Two-dimensional He in a cavity of radius 0.5: a lower bound from the local energy, built term by term

Electrons 1 and 2 move in the xy plane around a fixed nucleus of charge 2. Their distances from it are a and b, and from each other u, and ∇ acts on the coordinates of both. A hard wall confines them to a ≤ 0.5 and b ≤ 0.5. E is the ground-state energy. In atomic units
  H = −∇²/2 + V, with V = −2/a − 2/b + 1/u.
A large variational calculation gives E ≈ −4.5308 (computed). The task is to prove a lower bound without a basis set.

The configurations are |a − b| ≤ u ≤ a + b, with a ≤ 0.5 and b ≤ 0.5. The cosines of the triangle's angles at 1, 2 and the nucleus are c₁ = (a² + u² − b²)/(2au), c₂ = (b² + u² − a²)/(2bu) and c = (a² + b² − u²)/(2ab). The lowest state is unique and has no nodes, so it is a function of a, b and u that is symmetric in a and b. With Δ = ∇²,
  |∇a|² = 1, |∇b|² = 1, |∇u|² = 2, ∇a·∇b = 0, ∇a·∇u = c₁, ∇b·∇u = c₂, Δa = 1/a, Δb = 1/b, Δu = 2/u.

The local energy of φ = exp(−S) is
  W = Hφ/φ = V + ΔS/2 − |∇S|²/2.
For any state ψ of this form, integration by parts gives ⟨ψ|H − W|ψ⟩ = ∫|∇ψ − ψ∇φ/φ|²/2 ≥ 0, so E ≥ inf W (Barta's inequality). Here S must be finite inside the region. It may have cusps, but no kink across a surface, which would add a delta function to W. W is concave in the coefficients of S, so optimizing them is a convex problem with one constraint for each configuration, and only a few constraints are active. Adding a multiple of f to S changes W at the rate Δf/2 − ∇S·∇f. It can raise the best bound by at most its coefficient times the sum of these rates, weighted by the active constraints' Lagrange multipliers. Limits are for ε → 0⁺. Where W diverges, the constraint is that its leading coefficient is not negative, and the rates are those of that coefficient. The rates use the printed coefficients. Multipliers and optimized values are only computed. The multipliers add up to 1, apart from those where W diverges, and negligible ones are left out. “Proved” means that W ≥ the bound, with its denominators cleared, was verified rigorously for all configurations by Bernstein subdivision. Proved bounds are rounded down, and the gaps and their percentages come from the bounds and E as printed.

Start with S = α(a + b) + βu + γ(ln(0.25 − a²) + ln(0.25 − b²)), for which
  W = (α − 4)/(2a) + (α − 4)/(2b) + (β + 1)/u − β² − 2γ/(0.25 − a²) − 2γa²/(0.25 − a²)² − 2γ/(0.25 − b²) − 2γb²/(0.25 − b²)² − (α − 2γa/(0.25 − a²))²/2 − (α − 2γb/(0.25 − b²))²/2 − βc₁(α − 2γa/(0.25 − a²)) − βc₂(α − 2γb/(0.25 − b²)).
With γ = −0.4, β = −0.5 and α = 4, E ≥ −10.7 is proved, which leaves a gap of 6.2 to the computed E.
At the optimum, the active constraints are:
  (1) a = 0.3, b = 0.3, u = 0.26 (51° apart as seen from the nucleus): multiplier 1
  (2) a = 0.2 + ε, b = ε, u = 0.2 (electron 2 at the nucleus, in line on the same side of the nucleus): εW → α/2 − 2, multiplier 14
Constraint (1) lies on a = b, where
  W = −β²(4b² − u²)/(4b²) + (α − 4)/b + (β + 1)/u − 16γ/(1 − 4b²) − 64γb²/(1 − 4b²)² − (α + 0.5βu/b − 8γb/(1 − 4b²))².

Each new term comes from a scan of simple ones, with constants sized from the variational wave function. Every candidate in turn is added, with all the coefficients roughly optimized, and one is picked by how much of the gap it closes, with a penalty for a long Δf. The other candidates shown are sampled afterwards, favouring those that gain, but leaving out any that beat it or nearly tie. Pairs of the candidates shown are tried too, though some may be skipped. A pair is kept only if it looks clearly better than those tried that include the term picked and have no tiny coefficient. The search also tries dropping a term that it added earlier, or changing any constant in it. These tries are reported only when they are adopted.

Round 1. About 140 candidates are tried for a term δf, including these:
  f = 1/(2 + a + b + u), Δf = −1/(a(2 + a + b + u)²) − 1/(b(2 + a + b + u)²) − 2/(u(2 + a + b + u)²) + 4(2 + c₁ + c₂)/(2 + a + b + u)³.
  f = au/(a + u) + bu/(b + u).
  f = u²/(1 + a + b), Δf = 8/(1 + a + b) − u²/(a(1 + a + b)²) − u²/(b(1 + a + b)²) − 4u(c₁ + c₂)/(1 + a + b)² + 4u²/(1 + a + b)³.
  f = a²/(0.5 + a) + b²/(0.5 + b), Δf = 4/(0.5 + a) − 5a/(0.5 + a)² + 2a²/(0.5 + a)³ + 4/(0.5 + b) − 5b/(0.5 + b)² + 2b²/(0.5 + b)³.
  f = ln(0.5 + a) + ln(0.5 + b), Δf = 1/(a(0.5 + a)) − 1/(0.5 + a)² + 1/(b(0.5 + b)) − 1/(0.5 + b)².
  f = a²u² + b²u², Δf = 8a² + 8b² + 8u² + 8auc₁ + 8buc₂.
  f = u²/(0.3 + a + b), Δf = 8/(0.3 + a + b) − u²/(a(0.3 + a + b)²) − u²/(b(0.3 + a + b)²) − 4u(c₁ + c₂)/(0.3 + a + b)² + 4u²/(0.3 + a + b)³.
With all the coefficients optimized again:
  f | rates at (1), (2) | weighted sum | best δ | bound
  1/(2 + a + b + u) | 1.12, −0.0868 | −0.095 | no gain (meaning under about 1% of what is left to gain)
  au/(a + u) + bu/(b + u) | −3.6, 0.5 | 3.4 | 0.34 | −9.9
  u²/(1 + a + b) | 1.3, −0.014 | 1.1 | 0.52 | −10.3
  a²/(0.5 + a) + b²/(0.5 + b) | −3.4, 0 | −3.4 | −2.9 | −7.6
  ln(0.5 + a) + ln(0.5 + b) | −10.6, 1 | 3.4 | 2.1 | −7.2
  a²u² + b²u² | 0.48, 0 | 0.48 | 0.99 | −10.1
  u²/(0.3 + a + b) | 2.5, −0.08 | 1.4 | no gain
Keep ln(0.5 + a) + ln(0.5 + b), so that S = α(a + b) + βu + γ(ln(0.25 − a²) + ln(0.25 − b²)) + δ(ln(0.5 + a) + ln(0.5 + b)).
With δ = 2.2, γ = −1, β = −0.2 and α = −0.2, E ≥ −7.3 is proved, which leaves a gap of 2.8.
At the optimum, the active constraints are:
  (1) a = 0.32, b = 0.051, u = 0.269 (in line on the same side of the nucleus): multiplier 0.769995
  (2) a = 0.137, b = 0.137, u = 0.274 (in line on opposite sides of the nucleus): multiplier 0.23
  (3) a = 0.499, b = 0.399, u = 0.1 (in line on the same side of the nucleus): multiplier 0.000005
Constraint (2) lies on a = b, u = 2b, where
  W = (2α + β − 7)/(2b) − 16γ/(1 − 4b²) − 64γb²/(1 − 4b²)² + δ/(b(0.5 + b)) − δ/(0.5 + b)² − (α + β − 8γb/(1 − 4b²) + δ/(0.5 + b))².

Round 2. About 130 candidates are tried for a term ηf, including these:
  f = abu/(2 + a + b + u)³.
  f = abu/(2 + a + b + u)².
  f = (a − u)²/(1 + a + u)² + (b − u)²/(1 + b + u)².
  f = ab/(0.5 + a + b + u), Δf = a/(b(0.5 + a + b + u)) + b/(a(0.5 + a + b + u)) − a(3 + 2c₂)/(0.5 + a + b + u)² − 2ab/(u(0.5 + a + b + u)²) − b(3 + 2c₁)/(0.5 + a + b + u)² + 4ab(2 + c₁ + c₂)/(0.5 + a + b + u)³.
  f = u²/(0.5 + a + b + u), Δf = 8/(0.5 + a + b + u) − u²/(a(0.5 + a + b + u)²) − u²/(b(0.5 + a + b + u)²) − 2u(5 + 2c₁ + 2c₂)/(0.5 + a + b + u)² + 4u²(2 + c₁ + c₂)/(0.5 + a + b + u)³.
With all the coefficients optimized again:
  f | rates at (1), (2), (3) | weighted sum | best η | bound
  abu/(2 + a + b + u)³ | 0.0048, −0.0031, −7.3 | 0.0029 | 36 | −7.10
  abu/(2 + a + b + u)² | 0.015, 0.00087, −23 | 0.012 | 8.8 | −7.10
  (a − u)²/(1 + a + u)² + (b − u)²/(1 + b + u)² | 1.5, −0.27, 460 | 1.1 | 0.50 | −6.70
  ab/(0.5 + a + b + u) | 1.2, −0.42, −93 | 0.83 | 0.86 | −6.64
  u²/(0.5 + a + b + u) | 1.7, −1.7, −120 | 0.92 | 1.5 | −5.97
Keep u²/(0.5 + a + b + u), so that S = α(a + b) + βu + γ(ln(0.25 − a²) + ln(0.25 − b²)) + δ(ln(0.5 + a) + ln(0.5 + b)) + ηu²/(0.5 + a + b + u).
With η = 1.5, δ = 2, γ = −0.99, β = −0.99 and α = 0.19, E ≥ −6 is proved, which leaves a gap of 1.5.
At the optimum, the active constraints are:
  (1) a = 0.273, b = 0.049, u = 0.224 (in line on the same side of the nucleus): multiplier 0.55
  (2) a = 0.296, b = 0.074, u = 0.37 (in line on opposite sides of the nucleus): multiplier 0.44
  (3) a = 0.449, b = 0.449, u = 0.012 (2° apart as seen from the nucleus): multiplier 0.01

Round 3. About 130 candidates are tried for a term ζf, including these:
  f = ab/(1 + a + b)², Δf = a/(b(1 + a + b)²) + b/(a(1 + a + b)²) − 6a/(1 + a + b)³ − 6b/(1 + a + b)³ + 12ab/(1 + a + b)⁴.
  f = au/(a + b + u) + bu/(a + b + u), Δf = (2a³b − 2a³u + 4a²b² − 2a²bu + 2a²u² + 2ab³ − 2ab²u + au³ − 2b³u + 2b²u² + bu³)/(abu(a + b + u)²).
  f = ab/(0.3 + a + b)², Δf = a/(b(0.3 + a + b)²) + b/(a(0.3 + a + b)²) − 6a/(0.3 + a + b)³ − 6b/(0.3 + a + b)³ + 12ab/(0.3 + a + b)⁴.
  f = (a − u)/(1 + a + u) + (b − u)/(1 + b + u).
  f = (a − b)²/(0.3 + u)², Δf = 2(a − b)/(a(0.3 + u)²) − 2(a − b)/(b(0.3 + u)²) + 4/(0.3 + u)² − 4(a − b)²/(u(0.3 + u)³) + 8(a − b)(c₂ − c₁)/(0.3 + u)³ + 12(a − b)²/(0.3 + u)⁴.
  f = (a − b)²/(0.1 + u), Δf = 2(a − b)/(a(0.1 + u)) − 2(a − b)/(b(0.1 + u)) + 4/(0.1 + u) − 2(a − b)²/(u(0.1 + u)²) + 4(a − b)(c₂ − c₁)/(0.1 + u)² + 4(a − b)²/(0.1 + u)³.
With all the coefficients optimized again:
  f | rates at (1), (2), (3) | weighted sum | best ζ | bound
  ab/(1 + a + b)² | 0.50, 0.054, −2.7 | 0.27 | 1.1 | −5.72
  au/(a + b + u) + bu/(a + b + u) | −0.26, −2.1, 80 | −0.27 | no gain
  ab/(0.3 + a + b)² | 1.2, −0.43, −3.5 | 0.44 | 0.28 | −5.87
  (a − u)/(1 + a + u) + (b − u)/(1 + b + u) | −1.2, 8.0, −170 | 1.2 | 0.23 | −5.91
  (a − b)²/(0.3 + u)² | −19, 1.2, 21 | −9.7 | −0.089 | −5.42
  (a − b)²/(0.1 + u) | −14, 0.089, 18 | −7.5 | −0.10 | −5.46
Keep (a − b)²/(0.3 + u)², so that S = α(a + b) + βu + γ(ln(0.25 − a²) + ln(0.25 − b²)) + δ(ln(0.5 + a) + ln(0.5 + b)) + ηu²/(0.5 + a + b + u) + ζ(a − b)²/(0.3 + u)².
With ζ = −0.09, η = 1, δ = 1.7, γ = −0.97, β = −0.854 and α = 0.61, E ≥ −5.45 is proved, which leaves a gap of 0.92.
At the optimum, the active constraints are:
  (1) a = 0.223, b = 0.07, u = 0.293 (in line on opposite sides of the nucleus): multiplier 0.62
  (2) a = 0.21, b = 0.055, u = 0.155 (in line on the same side of the nucleus): multiplier 0.26
  (3) a = 0.395, b = 0.395, u = 0.082 (12° apart as seen from the nucleus): multiplier 0.12
  (4) a = ε + ε², b = ε², u = ε (both at the nucleus, in line on the same side of the nucleus): ε²W → α/2 + δ − 2, multiplier 1.8

Round 4. About 120 candidates are tried for a term κf, including these:
  f = u²/(0.3 + u), Δf = 8/(0.3 + u) − 10u/(0.3 + u)² + 4u²/(0.3 + u)³.
  f = au/(1 + a + u) + bu/(1 + b + u).
  f = ln(1 + a + u) + ln(1 + b + u), Δf = 1/(a(1 + a + u)) + 2/(u(1 + a + u)) − (3 + 2c₁)/(1 + a + u)² + 1/(b(1 + b + u)) + 2/(u(1 + b + u)) − (3 + 2c₂)/(1 + b + u)².
  f = (a² − b²)², Δf = 8a² + 8b².
  f = b(a − u)/(1 + a + u) + a(b − u)/(1 + b + u).
  f = u²/(2 + a + b + u), Δf = 8/(2 + a + b + u) − u²/(a(2 + a + b + u)²) − u²/(b(2 + a + b + u)²) − 2u(5 + 2c₁ + 2c₂)/(2 + a + b + u)² + 4u²(2 + c₁ + c₂)/(2 + a + b + u)³.
With all the coefficients optimized again:
  f | rates at (1), (2), (3), (4) | weighted sum | best κ | bound
  u²/(0.3 + u) | −2.8, 5.8, 7.6, 0 | 0.68 | 0.54 | −5.19
  au/(1 + a + u) + bu/(1 + b + u) | 0.058, 0.99, 4.4, 0 | 0.82 | 0.25 | −5.32
  ln(1 + a + u) + ln(1 + b + u) | −8.5, 11, 1.4, 0.5 | −1.3 | −0.18 | −5.30
  (a² − b²)² | 0.082, 0.082, 1.2, 0 | 0.22 | 0.74 | −5.28
  b(a − u)/(1 + a + u) + a(b − u)/(1 + b + u) | 0.46, −0.12, −15, 0 | −1.5 | −0.19 | −5.24
  u²/(2 + a + b + u) | −0.61, 1.6, 1.3, 0 | 0.19 | 1.1 | −5.31
Keep u²/(0.3 + u), so that S = α(a + b) + βu + γ(ln(0.25 − a²) + ln(0.25 − b²)) + δ(ln(0.5 + a) + ln(0.5 + b)) + ηu²/(0.5 + a + b + u) + ζ(a − b)²/(0.3 + u)² + κu²/(0.3 + u).
With κ = 0.5, ζ = −0.1, η = 0.45, δ = 1.7, γ = −0.98, β = −0.978 and α = 0.6, E ≥ −5.21 is proved, which leaves a gap of 0.68.
At the optimum, the active constraints are:
  (1) a = 0.269, b = 0.075, u = 0.262 (77° apart as seen from the nucleus): multiplier 0.49
  (2) a = 0.254, b = 0.101, u = 0.355 (in line on opposite sides of the nucleus): multiplier 0.34
  (3) a = 0.224, b = 0.057, u = 0.167 (in line on the same side of the nucleus): multiplier 0.07
  (4) a = 0.076, b = 0.037, u = 0.039 (in line on the same side of the nucleus): multiplier 0.06
  (5) a = 0.431, b = 0.431, u = 0.053 (7° apart as seen from the nucleus): multiplier 0.04
  (6) a = ε + ε², b = ε², u = ε (both at the nucleus, in line on the same side of the nucleus): ε²W → α/2 + δ − 2, multiplier 2.9

Round 5. About 110 candidates are tried for a term νf, including these:
  f = ab/(0.3 + a + b)².
  f = u²/(0.1 + a + b), Δf = 8/(0.1 + a + b) − u²/(a(0.1 + a + b)²) − u²/(b(0.1 + a + b)²) − 4u(c₁ + c₂)/(0.1 + a + b)² + 4u²/(0.1 + a + b)³.
  f = (a² − b²)².
  f = (a − b)²/(0.3 + a + b)³, Δf = 2(a − b)/(a(0.3 + a + b)³) − 2(a − b)/(b(0.3 + a + b)³) + 4/(0.3 + a + b)³ − 3(a − b)²/(a(0.3 + a + b)⁴) − 3(a − b)²/(b(0.3 + a + b)⁴) + 24(a − b)²/(0.3 + a + b)⁵.
  f = b/(0.2 + a + u) + a/(0.2 + b + u).
With all the coefficients optimized again:
  f | rates at (1), (2), (3), (4), (5), (6) | weighted sum | best ν | bound
  ab/(0.3 + a + b)² | −0.76, −1.4, −0.12, 0.96, −2.9, 0 | −0.92 | −0.46 | −5.07
  u²/(0.1 + a + b) | 2.5, −8.2, 11, 19, 4.2, 0 | 0.52 | 0.098 | −5.16
  (a² − b²)² | 0.019, 0.10, 0.075, 0.027, 1.5, 0 | 0.11 | 0.60 | −5.16
  (a − b)²/(0.3 + a + b)³ | 3.7, 5.8, 3.2, 22, 1.3, 0 | 5.4 | 0.037 | −5.05
  b/(0.2 + a + u) + a/(0.2 + b + u) | −0.80, 2.6, −10, −1.5, −42, 2.5 | 5.3 | 0.057 | −5.08
Keep (a − b)²/(0.3 + a + b)³, so that S = α(a + b) + βu + γ(ln(0.25 − a²) + ln(0.25 − b²)) + δ(ln(0.5 + a) + ln(0.5 + b)) + ηu²/(0.5 + a + b + u) + ζ(a − b)²/(0.3 + u)² + κu²/(0.3 + u) + ν(a − b)²/(0.3 + a + b)³.
With ν = 0.037, κ = 0.6, ζ = −0.13, η = 0.3, δ = 1.74, γ = −0.983, β = −0.996 and α = 0.523, E ≥ −5.06 is proved, which leaves a gap of 0.53.

In all, S = 0.523(a + b) − 0.996u − 0.983(ln(0.25 − a²) + ln(0.25 − b²)) + 1.74(ln(0.5 + a) + ln(0.5 + b)) + 0.3u²/(0.5 + a + b + u) − 0.13(a − b)²/(0.3 + u)² + 0.6u²/(0.3 + u) + 0.037(a − b)²/(0.3 + a + b)³
gives E ≥ −5.06. The gap is 8.6% of the first one. Optimized, all the terms give −5.05, and leaving out one that was added earlier would give:
  without ln(0.5 + a) + ln(0.5 + b): −9.6
  without u²/(0.5 + a + b + u): −5.08
  without (a − b)²/(0.3 + u)²: −5.89
  without u²/(0.3 + u): −5.37